A particle on a graph of eight sites and nine bonds with three leads

A particle hops with amplitude −1 along the bonds 1–2, 1–3, 2–4, 3–4, 3–5, 4–6, 5–6, 6–7, 6–8, and along semi-infinite chains: one at site 2, one at site 6 and one at site 7. The graph's sites have energies ε, and the chains' sites 0. Is the bottom of the spectrum, E₀, a bound state below the band edge −2?
  (a) ε = (2, 1, 2, 2, 0, 0, 2, 2)
  (b) ε = (0, 1, 1, 0, 0, 0, 1, 0)
  (c) ε = (0, −1, 0, 0, 0, −1, −1, 0)
  (d) ε = (0, 2, 0, 2, 3, 1, 1, 2)

Bounds are rounded outwards (lower ones down, upper ones up). Percentages come from the rounded numbers as printed.

(a) No hopping is positive, so for any positive ψ, H minus the ratios Hψ/ψ is a sum of squares. The least ratio is therefore a lower bound, even if ψ is not normalizable. Let ψ change by a factor x with each step out along a chain, where the ratio is then −x − 1/x. With x = 2/3 and ψ = (4, 6, 8, 11, 17, 29, 9, 7), Hψ on the graph is
  8 − 6 − 8 = −6, 6 − 4 − 11 − 4 = −13, 16 − 4 − 11 − 17 = −16, 22 − 6 − 8 − 29 = −21, −8 − 29 = −37, −11 − 17 − 9 − 7 − 58/3 = −190/3, 18 − 29 − 6 = −17, 14 − 29 = −15
The least ratio is −190/87 there and −13/6 outside, so E₀ ≥ −190/87 ≥ −2.1840.

For an upper bound, take x = 2/3 and ψ = (1, 2, 2, 3, 5, 8, 2, 2). A chain at site i has the amplitudes ψᵢx, ψᵢx², …, which add ψᵢ²x²/(1 − x²) to the squared norm and −2ψᵢ²x/(1 − x²) to the energy. Over the chains Σψᵢ² = 72, so ⟨H⟩ = [−2(2 + 2 + 6 + 6 + 10 + 24 + 40 + 16 + 16) + 2 + 4 + 8 + 18 + 8 + 8 − 72·(12/5)]/[115 + 72·(4/5)] = −1844/863 ≤ −2.1367. As that is below −2, the particle binds.

Hence −2.1840 ≤ E₀ ≤ −2.1367, a gap of 35% of the trial state's binding energy (2.1367 − 2 = 0.1367). Numerically (uncertified) E₀ ≈ −2.1442, so the lower bound has 84% of the slack.

(b) With x = 1/2 and ψ = (9, 10, 13, 20, 16, 28, 10, 11), Hψ is
  −10 − 13 = −23, 10 − 9 − 20 − 5 = −24, 13 − 9 − 20 − 16 = −32, −10 − 13 − 28 = −51, −13 − 28 = −41, −20 − 16 − 10 − 11 − 14 = −71, 10 − 28 − 5 = −23, −28
The least ratio is −41/16 there and −5/2 outside, so E₀ ≥ −41/16 = −2.5625.

For an upper bound, take x = 1/2 and ψ = (3, 3, 4, 6, 5, 8, 3, 3). Over the chains Σψᵢ² = 82, so ⟨H⟩ = [−2(9 + 12 + 18 + 24 + 20 + 48 + 40 + 24 + 24) + 9 + 16 + 9 − 82·(4/3)]/[177 + 82·(1/3)] = −1540/613 ≤ −2.5122. As that is below −2, the particle binds.

Hence −2.5625 ≤ E₀ ≤ −2.5122, a gap of 9.8% of the trial state's binding energy (2.5122 − 2 = 0.5122). Numerically E₀ ≈ −2.5171, so the lower bound has 90% of the slack.

(c) With x = 4/11 and ψ = (8, 14, 12, 17, 13, 29, 16, 9), Hψ is
  −14 − 12 = −26, −14 − 8 − 17 − 56/11 = −485/11, −8 − 17 − 13 = −38, −14 − 12 − 29 = −55, −12 − 29 = −41, −29 − 17 − 13 − 16 − 9 − 116/11 = −1040/11, −16 − 29 − 64/11 = −559/11, −29
The least ratio is −1040/319 there and −137/44 outside, so E₀ ≥ −1040/319 ≥ −3.2602.

For an upper bound, take x = 1/3 and ψ = (2, 3, 3, 4, 3, 7, 4, 2). Over the chains Σψᵢ² = 74, so ⟨H⟩ = [−2(6 + 6 + 12 + 12 + 9 + 28 + 21 + 28 + 14) − 9 − 49 − 16 − 74·(3/4)]/[116 + 74·(1/8)] = −1606/501 ≤ −3.2055. As that is below −2, the particle binds.

Hence −3.2602 ≤ E₀ ≤ −3.2055, a gap of 4.5% of the trial state's binding energy (3.2055 − 2 = 1.2055). Numerically E₀ ≈ −3.2101, so the lower bound has 92% of the slack.

(d) With x = 1 and ψ = (3, 2, 4, 3, 2, 4, 2, 1), Hψ is
  −2 − 4 = −6, 4 − 3 − 3 − 2 = −4, −3 − 3 − 2 = −8, 6 − 2 − 4 − 4 = −4, 6 − 4 − 4 = −2, 4 − 3 − 2 − 2 − 1 − 4 = −8, 2 − 4 − 2 = −4, 2 − 4 = −2
The least ratio is −2 there and −2 outside, so E₀ ≥ −2. So nothing binds below the band. Long waves on a chain approach −2, so E₀ = −2.